Contact forces on a line: energy bounds for ABC with masses 1 : 1 : 1

Particles on a continuous line, at zero total momentum, have H = Σpᵢ²/2mᵢ − Σgᵢⱼ δ(xᵢ − xⱼ), with ħ = 1, masses m_A = 1, m_B = 1 and m_C = 1, and couplings g_AC = 1, g_BC = 3 and g_AB = 1, 2 or 5. Bound the bottom E of the spectrum of ABC, and test its stability.

Bounds given as decimals are rounded outwards (lower ones down, upper ones up), and decimal values of ε down. Percentages come from the printed numbers.

Pairs. If the kinetic energy is shared out as Σaᵢⱼpᵢⱼ², with pᵢⱼ conjugate to xᵢ − xⱼ, each attractive pair contributes at least −g²/4a. With μ the reduced mass, the naive a = 1/(4μ) drops the pairs' overall motion, and Hall and Post's a = (mᵢ + mⱼ)/(2μΣm) does not. Their optimized version also mixes spectators' momenta into each pᵢⱼ (particles are numbered alphabetically). Percentages are gaps to the best upper bound, relative to its size.
For g_AB = 1, the attractive pairs AB, AC and BC get a = (1/2, 1/2, 1/2) and E ≥ −1/2 − 1/2 − 9/2 = −11/2 (71%), or a = (2/3, 2/3, 2/3) and E ≥ −3/8 − 3/8 − 27/8 = −33/8 (28%). With p₁₂ = (p₁ − p₂)/2 − (2/7)p₃, p₁₃ = (p₁ − p₃)/2 − (2/7)p₂ and p₂₃ = (p₂ − p₃)/2, the shares can be a = (0.4704, 0.4704, 0.9568), rounded down, and E ≥ −3.415 (6.3%).
For g_AB = 2, the attractive pairs AB, AC and BC get a = (1/2, 1/2, 1/2) and E ≥ −2 − 1/2 − 9/2 = −7 (64%), or a = (2/3, 2/3, 2/3) and E ≥ −3/2 − 3/8 − 27/8 = −21/4 (23%). With p₁₂ = (p₁ − p₂)/2 − (1/5)p₃, p₁₃ = (p₁ − p₃)/2 − (3/22)p₂ and p₂₃ = (p₂ − p₃)/2 + (1/14)p₁, the shares can be a = (0.6852, 0.3739, 0.8888), rounded down, and E ≥ −4.660 (8.9%).
For g_AB = 5, the attractive pairs AB, AC and BC get a = (1/2, 1/2, 1/2) and E ≥ −25/2 − 1/2 − 9/2 = −35/2 (73%), or a = (2/3, 2/3, 2/3) and E ≥ −75/8 − 3/8 − 27/8 = −105/8 (30%). With p₁₂ = (p₁ − p₂)/2 − (1/10)p₃, p₁₃ = (p₁ − p₃)/2 + (1/6)p₂ and p₂₃ = (p₂ − p₃)/2 + (1/4)p₁, the shares can be a = (0.9259, 0.2500, 0.7407), rounded down, and E ≥ −10.79 (6.5%).

Orderings. Cut space into the orderings of the particles, and split each contact's g into shares y and y′ for the two orderings that meet there. In one ordering, give the particles numbers u that step up by y from left to right. Completing the squares |∂ᵢΨ + 2mᵢuᵢΨ|², with Σmu shifted to 0, absorbs those shares and leaves the energy ε = −2[Σmu² − (Σmu)²/Σm], so E ≥ min ε. One choice is y = g/2. Another is Barta's, 2mᵢuᵢ = −∂ᵢ ln ψ for ψ = exp(−Σκᵢⱼ|xᵢ − xⱼ|) with κ = μg, and then ε is ψ's local energy. Mirror images are counted together.
For g_AB = 1, κ = 1/2 (AB), 1/2 (AC) and 3/2 (BC).
ordering | ε for y = g/2 | 2mu from ψ | its ε
ABC | −13/3 | −1, −1, 2 | −3
ACB | −13/3 | −1, −1, 2 | −3
BAC | −1 | −2, 0, 2 | −4
Halving is limited by ABC, where u = (0, 1/2, 2) and E ≥ −2[17/4 − (5/2)²/3] = −13/3 (35%). Barta's choice is limited by BAC, and gives E ≥ −4 (25%).
For g_AB = 2, κ = 1 (AB), 1/2 (AC) and 3/2 (BC).
ordering | ε for y = g/2 | 2mu from ψ | its ε
ABC | −19/3 | −3/2, −1/2, 2 | −13/4
ACB | −13/3 | −3/2, −1, 5/2 | −19/4
BAC | −7/3 | −5/2, 1/2, 2 | −21/4
Halving is limited by ABC, where u = (0, 1, 5/2) and E ≥ −2[29/4 − (7/2)²/3] = −19/3 (48%). Barta's choice is limited by BAC, and gives E ≥ −21/4 (23%).
For g_AB = 5, κ = 5/2 (AB), 1/2 (AC) and 3/2 (BC).
ordering | ε for y = g/2 | 2mu from ψ | its ε
ABC | −49/3 | −3, 1, 2 | −7
ACB | −13/3 | −3, −1, 4 | −13
BAC | −31/3 | −4, 2, 2 | −12
Halving is limited by ABC, where u = (0, 5/2, 4) and E ≥ −2[89/4 − (13/2)²/3] = −49/3 (61%). Barta's choice is limited by ACB, and gives E ≥ −13 (28%).

Best shares. Maximizing min ε, with y + y′ ≥ g at each contact, is a convex problem, whose solution is rounded here. The last column compares its multipliers with the orderings' probabilities in the best one-term trial state, each rounded so that they add up to 1. For g_AB = 1:
ordering | y | ε | probability
ABC | 0.103, 1.5 | −3.221 | 0.380 / 0.392
ACB | 0.103, 1.5 | −3.221 | 0.380 / 0.392
BAC | 0.897, 0.897 | −3.219 | 0.240 / 0.216
So E ≥ −3.221, and with six decimals in y, E ≥ −3.2198 (0.22%, 0.06 s).
For g_AB = 2:
ordering | y | ε | probability
ABC | 0.65, 1.38 | −4.299 | 0.364 / 0.394
ACB | 0.31, 1.62 | −4.297 | 0.349 / 0.344
BAC | 1.35, 0.69 | −4.307 | 0.287 / 0.262
So E ≥ −4.307, and with six decimals in y, E ≥ −4.301 (0.49%, 0.01 s).
For g_AB = 5:
ordering | y | ε | probability
ABC | 2.3, 0.77 | −10.21 | 0.371 / 0.413
ACB | 0.87, 2.23 | −10.23 | 0.268 / 0.239
BAC | 2.7, 0.13 | −10.22 | 0.361 / 0.348
So E ≥ −10.23, and with six decimals in y, E ≥ −10.213 (0.82%, 0.01 s).

Upper bounds. The state exp(−Σ c × gap between neighbours) is continuous if each rate c depends only on the two groups that the gap separates, and an ordering then has weight Π1/c, as does its mirror image.
For g_AB = 1, ψ has c = 1 (A|BC), 2 (B|AC) and 2 (C|AB), and the weighted mean of its ε gives E ≤ −16/5. Rates (1.1, 2, 2) give −3.2078, and a sum of six such terms gives −3.2126 (0.6 s).
For g_AB = 2, ψ has c = 3/2 (A|BC), 5/2 (B|AC) and 2 (C|AB), and the weighted mean of its ε gives E ≤ −17/4. Rates (1.6, 2.4, 2.1) give −4.268, and a sum of six such terms gives −4.280 (1.3 s).
For g_AB = 5, ψ has c = 3 (A|BC), 4 (B|AC) and 2 (C|AB), and the weighted mean of its ε gives E ≤ −10. Rates (3.2, 3.8, 2.2) give −10.086, and a sum of six such terms gives −10.130 (0.7 s).

Result. The same method bounds the fragments, whose energies are the break-up thresholds. For g_AB = 1, −3.2198 ≤ E ≤ −3.2126. The thresholds obey E(BC) ≥ −9/4, E(AB) ≥ −1/4 and E(AC) ≥ −1/4, so ABC is stable by at least 0.96. For g_AB = 2, −4.301 ≤ E ≤ −4.280. The thresholds obey E(BC) ≥ −9/4, E(AB) ≥ −1 and E(AC) ≥ −1/4, so ABC is stable by at least 2.0. For g_AB = 5, −10.213 ≤ E ≤ −10.130. The thresholds obey E(AB) ≥ −25/4, E(BC) ≥ −9/4 and E(AC) ≥ −1/4, so ABC is stable by at least 3.8.